Moment hierarchy for a compass-type model on the pyrochlore lattice, K = (1, 1)

Spins 1/2 with Pauli matrices σ = (X, Y, Z) sit on the infinite pyrochlore lattice (corner-sharing tetrahedra). Its 3D cell has four sites (A1 to A4), and A2(0,0,−1) is A2 shifted by (0,0,−1) cells. Each cell's twelve bonds form two symmetry classes:
class 1, K₁ = 1: x-bonds A1–A2, A1–A2(0,0,−1), A3–A4, A3–A4(−1,1,0) (making chains)
class 2, K₂ = 1: y-bonds A1–A3, A1–A3(1,0,0), A1–A4, A1–A4(0,1,0), A2–A3, A2–A3(1,0,1), A2–A4, A2–A4(0,1,1) (making a connected net)
H = Σ K σᵞᵢσᵞⱼ counts each bond once. Here γ is the bond's own axis. Bound the ground-state energy per site, e.

Bounds and proved ranges are rounded outwards (lower ends down, upper ends up). Gaps and percentages come from the printed numbers.

Let k₁, k₂ be the means of ⟨σᵞσᵞ⟩ over each class. Then e = k₁ + 2k₂. Squares give a first bound. Products are symmetrized, so that anticommuting strings cancel, and a string outside H is bounded by ±1.
Call A1 site 0 and A2, A2(0,0,−1), A3, A4, A3(1,0,0), A4(0,1,0) sites 1 to 6, with T₁ = X₀X₁+X₀X₂ and T₂ = Y₀Y₃+Y₀Y₄+Y₀Y₅+Y₀Y₆. For V = 4.5 + T₁ + T₂,
  0 ≤ V² = 20.25 + 9T₁ + 9T₂ + T₁² + 2T₁T₂ + T₂².
On average T₁ = 2k₁, T₂ = 4k₂, T₁² ≤ 4, T₁T₂ = 0 and T₂² ≤ 16, so 18k₁ + 36k₂ ≥ −40.25.
Multiplying by 1/18 gives e ≥ −2.2362.

Any state bounds e from above. These repeat a unit along the given cell vectors, perhaps with commuting or disjoint gates on top, so that interval arithmetic can evaluate them on the infinite lattice.
optimized unit | repeated by | e ≤
four unentangled spins | (1,0,0) (0,1,0) (0,0,1) | −2 + 10⁻⁶
four spins with 12 commuting gates exp(−iθSᶻSᶻ), one a bond, in local axes | (1,0,0) (0,1,0) (0,0,1) | −2.0620
one 16-site cluster | (1,−1,1) (1,−1,−1) (0,2,1) | −2.0393
one 16-site cluster joined by three 4-site gates | (1,1,1) (1,0,2) (1,−1,−1) | −2.0626

The matrix ⟨P†Q⟩ over any list of operators is positive semidefinite in every state. A ground state averaged over symmetries keeps its energy, so entries can be equated under translations and 16 point operations, and many vanish or coincide by spin symmetries and time reversal. Optimizing over the remaining entries, or moments, is a semidefinite program, whose dual certificate is verified in interval arithmetic. The list is centred on A1, with 1 included, and reach is the sum of an operator's sites' distances from the centre, in bonds. For example, with A1, A2, A3, A2(0,0,−1) as sites 0 to 3, the matrix's real part includes
P \ Q | X₀ | X₁ | X₃ | iZ₀Y₂
X₀ | 1 | k₁ | k₁ | k₂
X₁ | k₁ | 1 | ⟨X₁X₃⟩ | 0
X₃ | k₁ | ⟨X₁X₃⟩ | 1 | 0
iZ₀Y₂ | k₂ | 0 | 0 | 1

rung | operators added (how many) | moments | e ≥ | relative gap to −2.0626 | uncertified k₁, k₂ | seconds
1 | X, Y, Z to reach 1 (21); H's own bond strings to reach 1 (6) | 10 | −2.2361 | 8.4% | −0.45, −0.89 | <0.1
2 | X, Y, Z to reach 3 (219); H's own bond strings to reach 4 (48) | 215 | −2.2361 | 8.4% | −0.45, −0.89 | 0.1
3 | other Pauli strings on bonds to reach 4 (384) | 538 | −2.0753 | 0.62% | −0.16, −0.96 | 0.3
4 | products of spins two steps apart to reach 2 (243) | 1021 | −2.0675 | 0.24% | −0.14, −0.96 | 0.9
5 | three-spin products to reach 2 (405) | 1340 | −2.0648 | 0.11% | −0.13, −0.97 | 2
6 | H's own bond strings to reach 5 (102); other Pauli strings on bonds to reach 5 (816); three-spin products to reach 4 (1917) | 6568 | −2.0639 | 0.063% | −0.13, −0.97 | 83
Three-spin products live on connected triples.

Starting from rung 5's −2.0648, each group of operators is either dropped or extended by one shell, and the extensions' gains were used to choose rung 6:
operators | e ≥ if dropped | next reach (how many) | moments | e ≥ if extended
X, Y, Z | −2.0651 | 4 (453) | 2152 | −2.0647
H's own bond strings | −2.0650 | 5 (102) | 1842 | −2.0646
other Pauli strings on bonds | −2.0659 | 5 (816) | 1915 | −2.0645
products of spins two steps apart | −2.0650 | 3 (567) | 2150 | −2.0645
three-spin products | −2.0675 | 3 (945) | 1907 | −2.0642
Dropping three-spin products costs most, 0.0027 or 123% of that rung's gap. Of the extensions that were run, that of three-spin products gains most, 0.0006 or 27% of that rung's gap. Adding other Pauli strings on bonds gained 0.1608 at first, but only 0.0011 of that is lost by dropping them now.

Rung 6 raises the −2.2362 worked out above to −2.0639, with a separate certificate that isn't printed. So −2.0639 ≤ e ≤ −2.0626. Diagonalizing 16 sites with periods (1,1,1) (1,−1,1) (1,−1,−1) gives an uncertified −2.0648, which the lower bound rules out for the infinite lattice. Minimizing and maximizing a mean under rung 5 and e ≤ −2.0626 bounds it too.
symmetry-averaged mean | rung 6, uncertified | best trial state | proved range
k₁ | −0.131 | −0.126 | −0.161 to −0.108
k₂ | −0.967 | −0.968 | −0.977 to −0.950

At other values of K₂, rung 5 and a state with commuting gates, its repeating unit and angles chosen afresh for each row, give these bounds, beside the rung's uncertified means:
K₂ | e ≥ | e ≤ | relative gap | k₁ | k₂
0.25 | −1.0182 | −1.0157 | 0.25% | −0.98 | −0.08
0.5 | −1.1525 | −1.1211 | 2.8% | −0.42 | −0.74
0.75 | −1.5892 | −1.5821 | 0.45% | −0.19 | −0.93
1.25 | −2.5511 | −2.5497 | 0.055% | −0.10 | −0.98
1.5 | −3.0423 | −3.0415 | 0.026% | −0.09 | −0.99
2 | −4.0316 | −4.0311 | 0.012% | −0.06 | −0.99